An electron in a layer with image forces and an electric field: hypervirial bounds

In effective atomic units, H = −½ d²/dz² − 0.25/z + 0.02z acts in the 1D continuum region 0 < z < 10, with ψ = 0 on both walls. The 1/z term is the attraction to an image charge. The electric force is 0.02, towards the left wall. Use moments of the density to locate E, the second level, and its force on the wall at z = R = 10, meaning −∂E/∂R at fixed potential.

Bounds, including intermediate ones, are rounded outwards (lower ones down, upper ones up). Gaps come from the printed numbers.

With z = 10x and e = 200E, u = ψ obeys −u″ + Qu = eu, where Q = −5/x + 40x. Let ∫u² dx = 1 and w = u′(1)². For g(0) = 0, the commutator with g∂ + ∂g gives ⟨Dg⟩ = g(1)w, where Dg = ½g‴ + 2(e − Q)g′ − Q′g. So
  g = x: w = 2e + 5⟨1/x⟩ − 120⟨x⟩
  g = x²: w = 4e⟨x⟩ + 15 − 200⟨x²⟩
  g = x³: w = 6e⟨x²⟩ + 3 + 25⟨x⟩ − 280⟨x³⟩
  g = x⁴: w = 8e⟨x³⟩ + 12⟨x⟩ + 35⟨x²⟩ − 360⟨x⁴⟩
  g = x⁵: w = 10e⟨x⁴⟩ + 30⟨x²⟩ + 45⟨x³⟩ − 440⟨x⁵⟩
  g = x⁶: w = 12e⟨x⁵⟩ + 60⟨x³⟩ + 55⟨x⁴⟩ − 520⟨x⁶⟩
  g = x⁷: w = 14e⟨x⁶⟩ + 105⟨x⁴⟩ + 65⟨x⁵⟩ − 600⟨x⁷⟩
  g = x⁸: w = 16e⟨x⁷⟩ + 168⟨x⁵⟩ + 75⟨x⁶⟩ − 680⟨x⁸⟩
If Dg > 0 inside and g(1) ≤ 0, the two sides have opposite signs, so no level has that e. Dg is linear in e, so checking two energies excludes all between. The windows below are placed knowing the levels, from local-energy bounds.

g = −24x² + 174x³ − 476x⁴ + 635x⁵ − 420x⁶ + 111x⁷ has g(1) = 0 and
  x·Dg = e(−96x² + 1044x³ − 3808x⁴ + 6350x⁵ − 5040x⁶ + 1554x⁷) + 162x − 1362x² + 7190x³ − 45345x⁴ + 159915x⁵ − 272185x⁶ + 218400x⁷ − 66600x⁸.
At e = 19 that is 162x − 3186x² + 27026x³ − 117697x⁴ + 280565x⁵ − 367945x⁶ + 247926x⁷ − 66600x⁸, which stays above 0.2x on 0 < x < 1, coming closest near x = 0.41.
At e = 26 that is 162x − 3858x² + 34334x³ − 144353x⁴ + 325015x⁵ − 403225x⁶ + 258804x⁷ − 66600x⁸, which stays above 1.2x on 0 < x < 1, coming closest near x = 0.70.
This excludes 19 ≤ e ≤ 26.

g = x − 51x² + 349x³ − 940x⁴ + 1224x⁵ − 778x⁶ + 195x⁷ has g(1) = 0 and
  x·Dg = e(2x − 204x² + 2094x³ − 7520x⁴ + 12240x⁵ − 9336x⁶ + 2730x⁷) + 5 + 282x − 2675x² + 14020x³ − 89320x⁴ + 316085x⁵ − 525885x⁶ + 404560x⁷ − 117000x⁸.
At e = 29 that is 5 + 340x − 8591x² + 74746x³ − 307400x⁴ + 671045x⁵ − 796629x⁶ + 483730x⁷ − 117000x⁸, which stays above 1.7 on 0 < x < 1, coming closest near x = 0.13.
At e = 34 that is 5 + 350x − 9611x² + 85216x³ − 345000x⁴ + 732245x⁵ − 843309x⁶ + 497380x⁷ − 117000x⁸, which stays above 0.14 on 0 < x < 1, coming closest near x = 0.12.
This excludes 29 ≤ e ≤ 34.

g = −9x² + 88x³ − 248x⁴ − 101x⁵ + 1878x⁶ − 4121x⁷ + 4234x⁸ − 2168x⁹ + 447x¹⁰ has g(1) = 0 and
  x·Dg = e(−36x² + 528x³ − 1984x⁴ − 1010x⁵ + 22536x⁶ − 57694x⁷ + 67744x⁸ − 39024x⁹ + 8940x¹⁰) + 129x − 776x² − 9910x³ + 83495x⁴ − 240135x⁵ + 487887x⁶ − 1205346x⁷ + 2449240x⁸ − 2836655x⁹ + 1647680x¹⁰ − 375480x¹¹.
At e = 59 that is 129x − 2900x² + 21242x³ − 33561x⁴ − 299725x⁵ + 1817511x⁶ − 4609292x⁷ + 6446136x⁸ − 5139071x⁹ + 2175140x¹⁰ − 375480x¹¹, which stays above 0.29x on 0 < x < 1, coming closest near x = 0.12.
At e = 60 that is 129x − 2936x² + 21770x³ − 35545x⁴ − 300735x⁵ + 1840047x⁶ − 4666986x⁷ + 6513880x⁸ − 5178095x⁹ + 2184080x¹⁰ − 375480x¹¹, which stays above 0.35x on 0 < x < 1, coming closest near x = 0.12.
This excludes 59 ≤ e ≤ 60.

Local-energy bounds show that the second level is the only one between e = 34 and 59, with the next Δ ≈ 47.3 higher. For each degree of g, linear programs extend chains of excluded windows inwards from those two values until the steps become small, each aimed part of the way to the known level and checked exactly. On what is left, any g with g(1) = 1 puts w between the extremes of Dg.
degree | new windows | e ≥ | e ≤ | gap/Δ | w ≥ | w ≤ | seconds
4 | 0 | 34 | 59 | 0.53 | – | – | 0.04
6 | 0 | 34 | 59 | 0.53 | – | – | 0.06
8 | 5 | 36 | 59 | 0.49 | 27 | 72 | 0.2
10 | 11 | 42.2 | 50.8 | 0.18 | 37 | 54 | 0.4
12 | 7 | 43.7 | 48.0 | 0.091 | 39.7 | 48.3 | 0.4
14 | 17 | 44.1 | 45.5 | 0.030 | 40.4 | 43.2 | 0.7
16 | 9 | 44.16 | 45.07 | 0.019 | 40.5 | 42.4 | 0.6
The best of these give 0.2208 ≤ E ≤ 0.2254, and the force w/(2R³) = w/2000 lies between 0.02025 and 0.02120.

The eigenfunction has e ≈ 44.37, ⟨1/x⟩ ≈ 3.152, ⟨x⟩ ≈ 0.5297 and ⟨x²⟩ ≈ 0.3404 (uncertified), so the first relation reads w ≈ 88.74 + 15.76 − 63.56 ≈ 40.9.